Rydberg blockade on a 24-site patch of the triangular lattice, at detuning Δ = 6

24 atoms sit on a triangular grid of spacing 1 (dots are empty):
   .   .   1   2   .
 .   3   4   5   6
   7   8   9  10  11
12  13  14  15  16
  17  18  19  20  21
 .   .  22  23  24
A radius of 1.9 blockades 96 pairs. No such pair may be doubly excited. In units of half the Rabi frequency, H = −Σ σˣᵢ − Δk on the allowed configurations, where k counts excited atoms and Δ = 6. Bound the lowest energy E₀.

Bounds, including those on Hψ/ψ, ⟨k⟩ and the cliques' levels, are rounded outwards (lower ones down, upper ones up). Widths come from the printed bounds.

Keeping the blockade only inside the cliques {1,3,4,9}, {2,5,6,10}, {7,8,12,13}, {11,15,16,21}, {14,17,18,22}, {19,20,23,24} enlarges the space, which can only lower the energy. Each clique is then a superatom whose drive grows as √size, with lowest level −(6 + √(36 + 4×4))/2 > −6.606, so E₀ ≥ −6×6.606 = −39.636.

Off-diagonal elements are ≤ 0, so E₀ ≥ min Hψ/ψ for any ψ > 0 (Barta). The N(k) configurations with k excitations leave at most F(k) atoms free to be excited. Take ψ = 1.65ᵏ. Then Hψ/ψ (last column) is lowest for an excited set that leaves the most free:
k | N | such a set | its free atoms | F | −k/1.65 − 6k − 1.65F ≥
0 | 1 | {} | {1…24} | 24 | −39.6
1 | 24 | {2} | {3,7,8,9,11…24} | 18 | −36.31
2 | 180 | {2,11} | {3,7,8,9,12,13,14,17,18,19,20,22,23,24} | 14 | −36.32
3 | 511 | {2,3,12} | {11,14,15,16,19…24} | 10 | −36.32
4 | 519 | {2,3,11,12} | {14,19,20,22,23,24} | 6 | −36.33
5 | 165 | {2,3,11,12,14} | {23,24} | 2 | −36.34
6 | 14 | {1,8,10,17,19,21} | {} | 0 | −39.64
So this ψ gives E₀ ≥ −39.64. From above, ψ = 11.3ᵏ weights the rows by N×127.69ᵏ, mostly k = 5 (8.4%) and k = 6 (91.4%). The unrounded weights give ⟨k⟩ ≥ 5.911, so E₀ ≤ −(6 + 2/11.3)⟨k⟩ ≤ −36.51.

Now let ψ be any function of k. Barta gives E₀ ≥ −38.14 if every ratio r(k) = ψ(k+1)/ψ(k) has F(k)r(k) ≤ 38.14 − 6k − k/r(k−1). Rounding each down:
  r(0) = 38.14/24 → 1.589
  r(1) = (38.14 − 6 − 1/1.589)/18 → 1.75
  r(2) = (38.14 − 12 − 2/1.75)/14 → 1.785
  r(3) = (38.14 − 18 − 3/1.785)/10 → 1.845
  r(4) = (38.14 − 24 − 4/1.845)/6 → 1.995
  r(5) = (38.14 − 30 − 5/1.995)/2 → 2.816
and finally 38.14 − 36 − 6/2.816 ≈ 0.0093 ≥ 0. This is a tridiagonal eigenproblem with squared off-diagonals (k+1)F(k) = 24, 36, 42, 40, 30, 12. Rayleigh's upper bound replaces F(k) by its mean (k+1)N(k+1)/N(k), giving 24, 2²×180/24 ≈ 30.0, 3²×511/180 ≈ 25.6, 4²×519/511 ≈ 16.3, 5²×165/519 ≈ 7.95, 6²×14/165 ≈ 3.05.

Barta's and Rayleigh's bounds, each optimized separately, with parameters counted after symmetry and widths relative to the 1.3082 that driving provably gains below −36:
  ψ(k), from the two tridiagonal eigenvalues (6 parameters): [−38.1331, −36.5232], 123%
  a factor per excited atom (8 parameters): [−39.6334, −37.2380], 183%
  × a function of k (13 parameters): [−38.1011, −37.2383], 66%
  × a factor per free atom (21 parameters, 0.1 s): [−37.4634, −37.2966], 13%
  × pair factors at distance 2 in the blockade graph (60 parameters, 0.7 s): [−37.3270, −37.3058], 1.6%
  eigenvector (all 1414 configurations): [−37.3083, −37.3082]

Eigenvectors also give E₀ ≥ −35.8618 at Δ = 5.75 and −38.7588 at 6.25. By concavity in Δ, the ground state's ⟨k⟩ lies between 4(37.3082 − 35.8618) = 5.7856 and 4(38.7588 − 37.3082) = 5.8024. So a measurement finds one of the 14 maximum independent sets with probability ≥ ⟨k⟩ − 5 ≥ 0.7856 (numerically 0.81).